Anderson's cluster bound for the transverse-field Ising model on the infinite kagome lattice

Each site is bonded to its four nearest neighbours. With Pauli matrices, H = Σ J ZᵢZⱼ − Σ h Xᵢ. Enclose the ground-state energy per site, e₀, for
  (a) J = −1; h = 2
  (b) J = −1; h = 3

Bounds are rounded outwards (lower ones down, upper ones up). Percentages come from the rounded numbers as printed.

(a) The lattice contains a bow tie, with bonds 1–2, 1–3, 2–3, 3–4, 3–5, 4–5. Let K be the same model on this cluster, with J = −1; h = 2 on site 3 and 1 elsewhere. Its couplings total ΣJ = −6, Σh = 6, which is what H has for 3 sites, counting half of each bond at a site. The lattice's symmetries reach every site and every bond, so all copies of K add up to a multiple of H. Hence e₀ is at least K's lowest level divided by that number of sites.

No off-diagonal element is positive, so by Perron–Frobenius some ground state is nonnegative and has every symmetry. Up to the site permutations (1 4 2 5) and (1 2), and flipping all spins, the amplitudes (with their weights) are ψ₁ on ↑↑↑↑↑ (2), ψ₂ on ↓↑↑↑↑ (8), ψ₃ on ↑↑↓↑↑ (2), ψ₄ on ↓↓↑↑↑ (4), ψ₅ on ↓↑↓↑↑ (8), ψ₆ on ↓↑↑↓↑ (8). The weight w counts the configurations that share an amplitude. K is symmetric for the squared norm Σ wψ², and ⟨K⟩ = Σ wψ(Kψ)/Σ wψ². On the amplitudes, K acts as
  (Kψ)₁ = −6ψ₁ − 4ψ₂ − 2ψ₃
  (Kψ)₂ = −ψ₁ − 2ψ₂ − ψ₄ − 2ψ₅ − 2ψ₆
  (Kψ)₃ = −2ψ₁ + 2ψ₃ − 4ψ₅
  (Kψ)₄ = −2ψ₂ − 4ψ₄ − 2ψ₅
  (Kψ)₅ = −2ψ₂ − ψ₃ − ψ₄ + 2ψ₅ − 2ψ₆
  (Kψ)₆ = −2ψ₂ − 2ψ₅
For any positive ψ, the lowest level is a weighted average of the entry-by-entry ratios Kψ/ψ, as the overlap of ψ with that nonnegative ground state shows. So the least ratio is a lower bound (Barta). ψ = (91, 28, 24, 22, 13, 11) gives Kψ = (−706, −217, −186, −170, −98, −82), so e₀ ≥ (−706/91)/3 = −706/273 ≥ −2.5861.

For an upper bound, give every site the unnormalized amplitudes (7, 2) on ↑, ↓, with ⟨Z⟩ = 45/53 and ⟨X⟩ = 28/53. With 2 bonds per site, e₀ ≤ −2·(45/53)·(45/53) − 2·(28/53) = −7018/2809 ≤ −2.4983.

Hence −2.5861 ≤ e₀ ≤ −2.4983, a gap of 3.5% of the trial energy's depth below the spectrum's mean (at 0).

(b) The lattice contains a bow tie, with bonds 1–2, 1–3, 2–3, 3–4, 3–5, 4–5. Let K be the same model on this cluster, with J = −2; h = 6 on site 3 and 3 elsewhere. Its couplings total ΣJ = −12, Σh = 18, which is what H has for 6 sites.

Now
  (Kψ)₁ = −12ψ₁ − 12ψ₂ − 6ψ₃
  (Kψ)₂ = −3ψ₁ − 4ψ₂ − 3ψ₄ − 6ψ₅ − 6ψ₆
  (Kψ)₃ = −6ψ₁ + 4ψ₃ − 12ψ₅
  (Kψ)₄ = −6ψ₂ − 10ψ₄ − 6ψ₅
  (Kψ)₅ = −6ψ₂ − 3ψ₃ − 3ψ₄ + 4ψ₅ − 6ψ₆
  (Kψ)₆ = −6ψ₂ − 6ψ₅ − 2ψ₆
ψ = (86, 41, 34, 40, 25, 22) gives Kψ = (−1728, −824, −680, −796, −500, −440), so e₀ ≥ (−824/41)/6 = −412/123 ≥ −3.3496.

For an upper bound, give every site the unnormalized amplitudes (9, 4) on ↑, ↓, with ⟨Z⟩ = 65/97 and ⟨X⟩ = 72/97. With 2 bonds per site, e₀ ≤ −2·(65/97)·(65/97) − 3·(72/97) ≤ −3.1248.

Hence −3.3496 ≤ e₀ ≤ −3.1248, a gap of 7.2% of the trial energy's depth below the spectrum's mean (at 0).